Bounds on the strength of the ¹A′ → ¹A″ line of 2-azetidinone

2-Azetidinone, C₃H₅NO, has the SMILES O=C1CCN1, whose order numbers its heavy atoms. The conformer taken has these (x, y, z) in Å and their images under x → −x: O1 (0, 0.09, −2.36), C2 (0, 0, −1.16), C3 (0, 0.98, 0.04), C4 (0, −0.29, 0.94), N5 (0, −1.08, −0.30), H on C3 (0.89, 1.61, 0.10), H on C4 (−0.90, −0.42, 1.56), H on N5 (0, −2.07, −0.47). Ĥ is the Coulomb Hamiltonian of 26 electrons (12 more are frozen) in 15 orbitals: 7a′² 8a′² 9a′² 10a′² 11a′² 1a″² 12a′² 13a′² 2a″² 3a″² 14a′² 15a′² 4a″² of Hartree–Fock (RHF) in cc-pVDZ, and the lowest 2 of the 11 virtual combinations closest to the STO-3G space. Its rounded integrals define a finite-basis problem, not the continuum one. Energies are in mEh, with totals counted from E(RHF) = −245.830 Eh. The Fock levels are 7a′ −1264 (40% on N5), 8a′ −1007 (32% on C3), 9a′ −898 (34% on C4), 10a′ −785, 11a′ −672 (53% on O1), 1a″ −671 (29% on H), 12a′ −641, 13a′ −552 (24% on O1), 2a″ −547 (40% on H), 3a″ −527 (30% on O1), 14a′ −519, 15a′ −412 (64% on O1), 4a″ −393 (58% on N5), 5a″ 285 (59% on C2) and 16a′ 466 (41% on C4). Percentages are uncertified weights of orbitals on atoms (all H together) and, below, of vectors in excitations i → a of the RHF determinant (only the largest are listed). The active orbitals are then relaxed to minimize the mean energy of the two states below (CASSCF), and keep their names.

ψ₀ is the lowest of 2150 ¹A′ states and ψ₁ the lowest of 2050 ¹A″ states (in Cs), ω above it. Bound T = |⟨ψ₁|Σx|ψ₀⟩|, with the sum over electrons, in bohr, and this component's oscillator strength f = ⅔ωT² (ω in Eh), given sharp floors under the next level of each symmetry. The trial pairs φ₀, φ₁ start from the determinant with RHF's occupations and its best combination of single excitations (rank 0/1), and are improved by the Ritz method in their Krylov spaces. Bounds are rounded outwards. Widths are taken from the printed bounds; other table entries, intermediate steps and diagnostics use unrounded values.

As an exception, the bounds on f come from the printed ones on T and ω. The sines s₀ and s₁ and the margin e are rounded up, and the percentage after “at least” down.

ψ₁ is 87% 15a′ → 5a″ and 4.1% 12a′ → 5a″. The second levels, rounded down and proved by untimed Cholesky factorizations, are β = 325 for ¹A′ (86% 4a″ → 5a″) and 354 for ¹A″ (50% 13a′ → 5a″). Filling the highest eigenvalues of x in these orbitals, 1.2, 1.18, 0.72, 0.66, 0.19, 0, 0, 0, 0, 0, −0.19, −0.66 and −0.72, with 26 electrons gives ‖Σx‖ ≤ 4.8.

A trial state with mean energy E and spread σ is within an angle tan θ ≤ σ/(β − E) of its target; call the resulting sines s₀ and s₁. Let t = |⟨φ₁|Σx|φ₀⟩|, and let Δ_j = √(‖Σx φ_j‖² − t²) be the size of whatever else the operator makes of φ_j. Splitting each ψ along and across its φ, Cauchy–Schwarz puts T within e = s₁Δ₀ + s₀Δ₁ + s₀s₁‖Σx‖ of t cos θ₀ cos θ₁.

At Krylov 8, tan θ₀ ≤ 4.125/(325 + 39.277) and tan θ₁ ≤ 6.135/(354 − 180.739), so s₀ = 0.0114 and s₁ = 0.0354. There t = 0.09818, Δ₀ = 0.910 (31% 10a′ → 5a″ and 25% 11a′ → 5a″) and Δ₁ = 0.686 (29% 10a′ 15a′ → 5a″² and 20% 11a′ 15a′ → 5a″²). So e = 0.0354×0.910 + 0.0114×0.686 + 0.0114×0.0354×4.8 ≈ 0.042, and T lies between 0.9993×0.09818 − e and 0.09818 + e, in [0.056, 0.141]. Temple's corrections σ²/(β − E) are 0.0467 and 0.217, which put ω in [219.79, 220.07] about E₁ − E₀ = 220.016.
trial pair | dimensions | ms | t | Δ₀ | Δ₁ | s₀ | s₁ | T | ω | f
rank 0/1 | 1/13 | 0.7 | 0.1153 | 0.949 | 0.685 | 0.634 | 0.899 | [0, 4.2] | [−285, 431] | ≤ 5.1
Krylov 2 | 2/2 | 26 | 0.1119 | 0.925 | 0.693 | 0.290 | 0.589 | [0, 1.7] | [136, 255] | [0, 0.50]
Krylov 4 | 4/4 | 48 | 0.1043 | 0.909 | 0.686 | 0.119 | 0.172 | [0, 0.44] | [214, 225] | [0, 0.030]
Krylov 6 | 6/6 | 67 | 0.1011 | 0.911 | 0.686 | 0.0452 | 0.0680 | [0, 0.21] | [219.2, 220.8] | [0, 0.0065]
Krylov 8 | 8/8 | 91 | 0.09818 | 0.910 | 0.686 | 0.0114 | 0.0354 | [0.056, 0.141] | [219.79, 220.07] | [0.0004, 0.0030]
Krylov 12 | 12/12 | 140 | 0.09628 | 0.909 | 0.686 | 0.00248 | 0.00796 | [0.087, 0.106] | [219.982, 219.996] | [0.00111, 0.00165]
Krylov 16 | 16/16 | 190 | 0.09590 | 0.910 | 0.686 | 0.000214 | 0.00184 | [0.0940, 0.0978] | [219.992, 219.993] | [0.00129, 0.00141]
Krylov 24 | 24/24 | 300 | 0.09601 | 0.910 | 0.686 | 1.53×10⁻⁶ | 0.000116 | [0.09589, 0.09612] | [219.992, 219.993] | [0.001348, 0.001356]

At Krylov 24, 99% of e comes from the upper state's angle alone; the upper state is 173 below its β, and the lower one 364. T's interval, of first order in the errors, is 0.24% of its middle wide, while ω's, of second order, is 0.00045%. This space has no diffuse or outer correlating orbitals, so the real line can lie far from the model's. The starting pair gives f = 0.00196, at least 44% too high.